Temple and Schur bounds for Cu₆ as a closed ladder of 3 rungs with crossed diagonals

All 6 sites are Cu²⁺ (s = 1/2). H = Σ J Sᵢ·Sⱼ over 15 bonds (model values, cm⁻¹):
J = 30 on 1–4, 2–5, 3–6
J = 11 on 1–6
J = 10 on 1–2, 1–3, 1–5, 2–3, 2–4, 2–6, 3–4, 3–5, 4–5, 4–6, 5–6
Bound E(S), the lowest energy of total spin S, and find the ground state's spin.

Bounds are rounded outwards (lower ones down, upper ones up), and the terms of Schur's sum are rounded up. Errors and differences come from the printed numbers.

With S(…) summing spins, H is H₀ = 30 S₁·S₄ + 30 S₃·S₆ + 10 S(1,4)·S(3,6) + 30 S₂·S₅ + 10 S(1,3,4,6)·S(2,5) plus V = S₁·S₆. If S(1,4), S(3,6), S(1,3,4,6) and S(2,5) have spins a, b, c and d, H₀ has Kambe's levels ε = 10 a(a+1) + 10 b(b+1) + 10 d(d+1) + 5 S(S+1) − 67.5. Also S₁·S₆ ≥ −(1/2)×(1/2 + 1) = −0.75.

By Weyl, a sector's nth level is at least its nth ε − 0.75; ρ is this bound for n = 2. Its first Kambe state has ⟨H⟩ = η ≥ E, where each bond of V adds J × projection factors × the dot product of the groups it joins. V's squared elements w to other states follow from 6j symbols, and only nonzero ones are listed. Temple gives E ≥ η − Σw/(ρ − η) if η < ρ. The Schur complement gives E ≥ L if L < ρ and Σ w/(ε − 0.75 − L) ≤ η − L.

S = 0, 5 multiplets: (a, b, c, d) = (0, 0, 0, 0) at ε = −67.5, (1, 1, 0, 0) at −27.5, (0, 1, 1, 1) at −27.5, (1, 0, 1, 1) at −27.5, …
  η = −67.5 + 0 = −67.5, and ρ = −28.25.
  To (1, 1, 0, 0) at −27.5: w = 3/16 = 0.1875
  Temple: E ≥ −67.5 − 0.1875/39.25 ≥ −67.504778.
  Schur: L = −67.504777 works, as 0.1875/39.254777 ≤ 0.0047765 ≤ 0.004777.

S = 1, 9 multiplets: (a, b, c, d) = (0, 0, 0, 1) at ε = −37.5, (0, 1, 1, 0) at −37.5, (1, 0, 1, 0) at −37.5, (0, 1, 1, 1) at −17.5, …
  η = −37.5 + 0 = −37.5. The lowest ε is degenerate, so Weyl's E ≥ −38.25 stands.

Diagonalization certifies −67.5047463 ≤ E(0) ≤ −67.5047462. Errors from that upper end, relative to η − E ≈ −67.5 + 67.5047462 = 0.0047462, with Schur and Ritz keeping the lowest Kambe states exactly:
  Weyl: ≥ −68.25 (15702%)
  Temple: ≥ −67.504778 (0.67%)
  1 state: ≥ −67.504777 (0.65%), ≤ −67.5 (100%)
  4 states: ≥ −67.5047463 (<0.01%), ≤ −67.5047462 (<0.01%)
Second-order perturbation theory, −67.5 − 0.1875/40 ≈ −67.504688, is too high by 1.2% of η − E.

For other spins Weyl gives E(2) ≥ 1.75 from (0, 1, 1, 1), E(3) ≥ 51.75 from (1, 1, 2, 1). So S = 0 is lowest, by between −38.25 + 67.5047462 = 29.2547462 and −37.5 + 67.5047463 = 30.0047463 cm⁻¹.